Two bosons in a triple well, in one dimension

Two bosons (ħ = m = 1) move in the continuum on the whole line, in the potential v(x) = −4.5 exp(−(x + 2.5)²/0.5625) − 4 exp(−x²/0.5625) − 4 exp(−(x − 2.5)²/0.5625). They have the Gaussian repulsion w(r) = 0.5 exp(−r²). E is the lowest level, and E′ the second level.

Bounds, including those on v, orbital energies and Onsager's cost, are rounded outwards (lower ones down, upper ones up). Tabulated gaps and the percentage recovered come from the printed numbers.

Cutting the line at ±6 with Neumann conditions can only lower E, and v ≥ −0.001 outside. With one or two particles out there, their repulsion dropped and the rest bounded as below, the energy is at least −2.848 − 0.001 = −2.849 or −2 × 0.001 = −0.002. So a lower bound for |x| < 6 holds on the whole line, up to −2.849.

Inside the cuts, orbitals 1 to 3 have energies of at least −2.848, −2.513, −2.395. Dropping w gives E ≥ −2 × 2.848 = −5.696.

Onsager: w is positive definite, so the two particles with countercharges 1, 0.4 and 0.2 at −2.5, 0 and 2.5 have energy ≥ 0, self-terms included. In place of their repulsion, v gains w(|x + 2.5|) + 0.4w(|x|) + 0.2w(|x − 2.5|), at a cost of ½(2 + 1² + 0.4² + 0.2²)w(0) + 0.48w(2.5) + 0.2w(5) ≤ 0.801. The new levels inside the cuts give E ≥ −2 × 2.443 − 0.801 = −5.687, recovering 3% of w's effect (about 0.300).

A preliminary trial state gives E ≤ −5.39. Bazley's inequality w ≥ P[P(w + c)⁻¹P]⁻¹P − c holds for any projection P and shift c > 0. If P keeps the orbital products with energy under the cutoff −5.39 + c, all others stay at or above −5.39, and a finite matrix gives the bound. For the orbitals (1,1) alone, ⟨w⟩ ≈ 0.361 would become 1/2.648 − 0.1 ≈ 0.278 at c = 0.1. The cutoff −5.29 keeps (1,1) and (1,2), where 1/(w + 0.1) ≈ [[2.648, −1.012], [−1.012, 9.367]]. From unrounded entries and orbital energies, H becomes [[−5.400, 0.043], [0.043, −5.348]], which gives −5.425. The best trial state's main configurations in the first eight orbitals have these uncertified weights.
orbitals | energy | in that matrix's lowest state | in the best trial state
(1,1) | −2 × 2.848 = −5.696 | 0.7599 | 0.5190
(1,2) | −2.848 − 2.513 = −5.361 | 0.2401 | 0.4622
(1,3) | −2.848 − 2.395 = −5.243 | left out | 0.0149
(2,2) | −2 × 2.513 = −5.026 | left out | 0.0016
(2,3) | −2.513 − 2.395 = −4.908 | left out | 0.0015
(3,3) | −2 × 2.395 = −4.790 | left out | 0.0006
all others | – | under 0.0005 | 0.0002

Rayleigh–Ritz with walls at ±6 gives upper bounds, and gaps are relative to w's effect, 0.300.
c | cutoff | Neumann states | lower | upper | gap | time
0.1 | −5.29 | 2 | −5.425 | −5.390 | 12% | 30 ms
2 | −3.39 | 6 | −5.3977 | −5.3951 | 0.87% | 30 ms
5 | −0.39 | 32 | −5.39645 | −5.39608 | 0.12% | 30 ms
10 | 4.61 | 97 | −5.396341 | −5.396304 | 0.012% | 40 ms
30 | 24.61 | 336 | −5.3963356 | −5.3963290 | 0.0022% | 0.12 s
So −5.3963356 ≤ E ≤ −5.3963290. Even without w, the enclosures of the orbital energies would leave a gap of 5.5×10⁻⁶. The trial state has ⟨w⟩ ≈ 0.133 and largest natural occupations 1.834, 0.165, under 0.001, under 0.001, with 1.33, 0.50 and 0.17 particles nearest to x = −2.5, 0 and 2.5.

The same method encloses the other states.
state | bound without w (inside the cuts) | main orbitals and weight | lower | upper | minus E
second level | −5.361 | (1,2), 47% | −5.3072356 | −5.3072256 | [0.0890934, 0.0891100]
third level | −5.243 | (1,3), 77% | −5.1980798 | −5.1980713 | [0.1982492, 0.1982643]

Other repulsions give:
w | E | E′ − E
0.05 exp(−r²) | [−5.65822, −5.65820] | [0.30059, 0.30063]
0.125 exp(−r²) | [−5.60513, −5.60512] | [0.25101, 0.25103]
0.25 exp(−r²) | [−5.52041, −5.52039] | [0.17361, 0.17365]
0.75 exp(−r²) | [−5.36620, −5.36618] | [0.10796, 0.10800]